Critical couplings of the tail ln(r)/r³ outside a hard core, from Birman–Schwinger traces

In the continuum in three dimensions, H = −∇² − g v(r) (ħ = 1, mass ½), with v(r) = ln(r)/r³ outside a hard core at r = 1, where the wavefunction vanishes. Bound states with ℓ = 3 appear at couplings g₁ < g₂ < …. Bound the first two from the sums Tₙ = Σⱼ gⱼ⁻ⁿ, then repeat for ℓ = 4 and for ℓ = 5.

Bounds are rounded outwards (lower ones down, upper ones up). Percentages come from the printed numbers.

At zero energy the decaying radial function is f/r⁴, with f″ − 6f′/r = −g v f and f(∞) = 1. It fits the core when the Jost function D(g) = f(1) vanishes. In f = Σ(−g)ⁿfₙ, with f₀ = 1, the step from v fₙ to fₙ₊₁ turns r^(−p) into r^(2−p)/((p − 2)(p + 5)). Logarithms follow by differentiating in p. With D = Σ(−g)ⁿdₙ:

v f₀ = ln(r)/r³
f₁ = 9/(64r) + ln(r)/(8r)
d₁ = 9/64 = 0.140625
v f₁ = 9 ln(r)/(64r⁴) + ln²(r)/(8r⁴)
f₂ = 1715/(186624r²) + 169 ln(r)/(10368r²) + ln²(r)/(144r²)
d₂ = 1715/186624 ≈ 0.009189600
d₃ ≈ 0.0003734608, d₄ ≈ 0.00001065546, d₅ ≈ 2.284131×10⁻⁷, d₆ ≈ 3.843595×10⁻⁹

Decimals are shown rounded, and later steps use unrounded values. D is the determinant Π(1 − g/gⱼ) of a positive kernel, so T₁ = d₁, T₂ = d₁T₁ − 2d₂, and so on by Newton's identities:

T₂ = 81/4096 − 1715/93312 = 4169/2985984 ≈ 0.001396190
T₃ = 4169/21233664 − 1715/1327104 + 1568177/1399680000 ≈ 0.00002443412
T₄ ≈ 3.4360481×10⁻⁶ − 0.0000128304252 + 0.0000525179304 − 0.0000426218341 ≈ 5.017192×10⁻⁷
T₅ ≈ 1.107823×10⁻⁸, T₆ ≈ 2.544426×10⁻¹⁰

Positivity means Tₙ^(−1/n) < g₁ < Tₙ₋₁/Tₙ. By Bonferroni's inequalities, the first zero of D cut off at order n is a lower bound for odd n and an upper one for even n. A validated node count gives 40.673 < g₁ < 40.674, and brackets give each printed bound's relative error, from the middle of that interval.

n | Tₙ^(−1/n) | Tₙ₋₁/Tₙ | zero at order n
1 | 7.1 (83%) | none | 7.1 (83%)
2 | 26.7 (34%) | 100.8 (148%) | none
3 | 34.4 (15%) | 57.2 (41%) | 11.8 (71%)
4 | 37.5 (7.8%) | 48.8 (20%) | none
5 | 39.0 (4.1%) | 45.3 (11%) | 16.8 (59%)
6 | 39.72 (2.3%) | 43.6 (7.2%) | none

Four traces also define a 2×2 Ritz problem, (T₁ − gT₂)(T₃ − gT₄) = (T₂ − gT₃)², or g² − 352.1790g + 14368.58 = 0. Its roots G₁ ≈ 47.0975 and G₂ ≈ 305.08 give g₁ ≤ 47.1, 1.3 times closer than T₃/T₄, and g₂ ≤ 306. Taking G₂⁻⁴ ≈ 1.15×10⁻¹⁰ out of T₄ raises that trace's bound from 37.5737 to g₁ ≥ 37.5759, which removes 0.071% of its error. Taking G₁⁻⁴ ≈ 2.0324×10⁻⁷ out of T₄ gives g₂ ≥ 42.7, which is 26% below the node count's g₂ ≈ 57.522.

For ℓ = 4, the divisor is (p − 2)(p + 7):
v f₀ = ln(r)/r³
f₁ = 11/(100r) + ln(r)/(10r)
d₁ = 11/100 = 0.11
v f₁ = 11 ln(r)/(100r⁴) + ln²(r)/(10r⁴)
f₂ = 3043/(532400r²) + 251 ln(r)/(24200r²) + ln²(r)/(220r²)
d₂ = 3043/532400 ≈ 0.005715627
d₃ = 258677/1379980800, d₄ ≈ 4.374294×10⁻⁶
T₂ = 121/10000 − 3043/266200 = 8901/13310000 ≈ 0.0006687453
T₃ = 8901/121000000 − 3043/4840000 + 258677/459993600 ≈ 7.192104×10⁻⁶
T₄ ≈ 7.9113139×10⁻⁷ − 3.82229895×10⁻⁶ + 0.00002061946804 − 0.00001749717601 ≈ 9.112447×10⁻⁸
Then g² − 565.9581g + 37330.08 = 0, so 57.5 ≤ g₁ ≤ 76.3 and, from T₄, 63.5 ≤ g₂ ≤ 490.

For ℓ = 5, the divisor is (p − 2)(p + 9):
v f₀ = ln(r)/r³
f₁ = 13/(144r) + ln(r)/(12r)
d₁ = 13/144 ≈ 0.09027778
v f₁ = 13 ln(r)/(144r⁴) + ln²(r)/(12r⁴)
f₂ = 547/(140608r²) + 349 ln(r)/(48672r²) + ln²(r)/(312r²)
d₂ = 547/140608 ≈ 0.003890248
d₃ ≈ 0.0001068396, d₄ ≈ 2.106636×10⁻⁶
T₂ = 169/20736 − 547/70304 = 16837/45556992 ≈ 0.0003695810
T₃ = 16837/504631296 − 547/1557504 + 35059103/109382337792 ≈ 2.680871×10⁻⁶
T₄ ≈ 2.42023065×10⁻⁷ − 1.437761885×10⁻⁶ + 9.645243689×10⁻⁶ − 8.426545875×10⁻⁶ ≈ 2.295899×10⁻⁸
Then g² − 833.4140g + 81218.47 = 0, so 81.2 ≤ g₁ ≤ 112.7 and, from T₄, 87 ≤ g₂ ≤ 721.

In these two cases node counts give g₁ ≈ 64.223 and 93.252, and g₂ ≈ 84.796 and 117.56, so g₂/g₁ goes from 1.41 to 1.32 and 1.26. Bargmann's 1/T₁ now falls short of g₁ by 86% and 88%, and T₂^(−1/2) by 40% and 44%. These intervals don't order the second ℓ = 3 level and the first ℓ = 5 level, which the node count puts at g ≈ 57.522 and 93.252.